O(8) quantum rotors on the breathing kagome lattice

Each site of the infinite breathing kagome lattice (up and down triangles share corners) has a unit vector n with 8 components, whose squared angular momentum L² has levels l(l + 6). A site has 2 up bonds and 2 down bonds.
H = ½ Σ L_i² − 40 Σ_up n_i·n_j − 20 Σ_down n_i·n_j.
Bound the ground-state energy per site, e.

Bounds are rounded outwards (lower ones down, upper ones up). Gaps come from the printed bounds.

Write the coupling as −60n·γn, where the matrix γ has 1/3 on up bonds and 1/6 on down bonds. Then −1 ≤ γ ≤ 1, and dropping L² gives e ≥ −60. Next give each bond the share |γ_ij| of its ends' kinetic energy. Its ground state is rotation invariant, and there it is |γ_ij| times the pendulum L² − 120 cos θ, with cos θ = n_i·n_j, which is tridiagonal on the zonal harmonics C_l, since cos θ C_l = ((l + 6)C_(l+1) + l C_(l−1))/(2l + 6). Its off-diagonal entries are negative, so putting any positive numbers in place of the C_l bounds it by the least ratio of a row's value to its C_l. Successive ratios C_l/C_(l−1) = 0.616, 0.539, 0.473, 0.417, 0.369, 0.331, 0.314, 0.399, 1, 1, … give at least −73.98. The shares add up to ½ per site, so e ≥ −36.990.

Completing a square gives L_i² ≥ div F_i − F_i² for any tangent field F_i. For a matrix B = b(γ), let F_i be the part of (Bn)_i tangent to the sphere, and s = n_i·(Bn)_i. Then L_i² ≥ 7(B_ii − s) + s² − (Bn)_i², and s² − 7s ≥ −49/4. What is left of H is a quadratic form in unit vectors, which its extreme eigenvalue bounds, so
e ≥ (7/2) tr b − 49/8 − ½ max(b² + 120γ),
with the trace taken per site and the maximum over −1 ≤ γ ≤ 1. Closed walks, with steps u = 1/3 and v = 1/6, give tr γ² = 2u² + 2v² = 5/18, tr γ³ = 2u³ + 2v³ = 1/12, tr γ⁴ = 6u⁴ + 16u²v² + 6v⁴ = 83/648, tr γ⁵ = 10u⁵ + 20u³v² + 20u²v³ + 10v⁵ = 95/1296 and tr γ⁶ = 22u⁶ + 96u⁴v² + 28u³v³ + 96u²v⁴ + 22v⁶ ≈ 0.0766, while tr γ = 0.
b = 8.78 − 6.83γ has tr b = 8.78 and b² + 120γ = 77.0884 + 0.0652γ + 46.6489γ² ≤ 123.803, so e ≥ −37.297.
b = 10.83 − 6.62γ − 3.24γ² has tr b = 9.93 and b² + 120γ = 117.2889 − 23.3892γ − 26.354γ² + 42.8976γ³ + 10.4976γ⁴ ≤ 120.941, so e ≥ −31.841.
b = 10.97 − 5.75γ − 2.8γ² − 1.59γ³ has tr b ≈ 10.05972 and b² + 120γ = 120.3409 − 6.155γ − 28.3695γ² − 2.6846γ³ + 26.125γ⁴ + 8.904γ⁵ + 2.5281γ⁶ ≤ 120.689, so e ≥ −31.261.
The spherical model's b = √(120 − 120γ) has tr b ≥ 10.3695 by Gauss quadrature, so e ≥ −29.832, which is the spin-wave energy less 49/8.

From above, independent rotors with |ψ|² = exp(κ cos θ) have ⟨cos θ⟩ = m(κ) = I₄(κ)/I₃(κ) and energy (7/8)κm − 60m². At κ = 19, m = 0.82851 and e ≤ −27.411. If |ψ|² is the distribution of the directions of correlated Gaussian vectors, the bound is only −26.709.

The table collects the lower bounds, by the degree of b. Gaps to −27.411 are relative to the best trial state's |e|, 27.411.
method | e ≥ | gap | seconds
single bonds | −36.990 | 35% | –
degree 1 | −37.297 | 36% | 0.008
degree 2 | −31.841 | 16% | 0.008
degree 3 | −31.261 | 14% | 0.01
degree 5 | −30.202 | 10% | 0.03
degree 8 | −29.928 | 9.2% | 0.1
square root | −29.832 | 8.8% | 0.1
So −29.832 ≤ e ≤ −27.411. Second-order perturbation theory gives −(1600 + 400)/56 ≈ −35.714, below the proved floor. Spin waves give −60 + 7/2 × 10.370 ≈ −23.71, above a trial state.

With the coupling scaled, and the better lower bound's gap relative to the size of the upper bound:
factor | e ≥ (bonds) | e ≥ (square root) | e ≤ | state | gap
1/8 | −1.715 | −0.723 | −0.552 | Gaussian | 31%
1/4 | −5.40 | −2.98 | −2.31 | Gaussian | 29%
1/2 | −14.87 | −10.47 | −8.82 | Gaussian | 19%
2 | −85.80 | −74.80 | −71.51 | product | 4.6%
4 | −190.02 | −173.54 | −169.03 | product | 2.7%
16 | −856.10 | −820.96 | −812.33 | product | 1.1%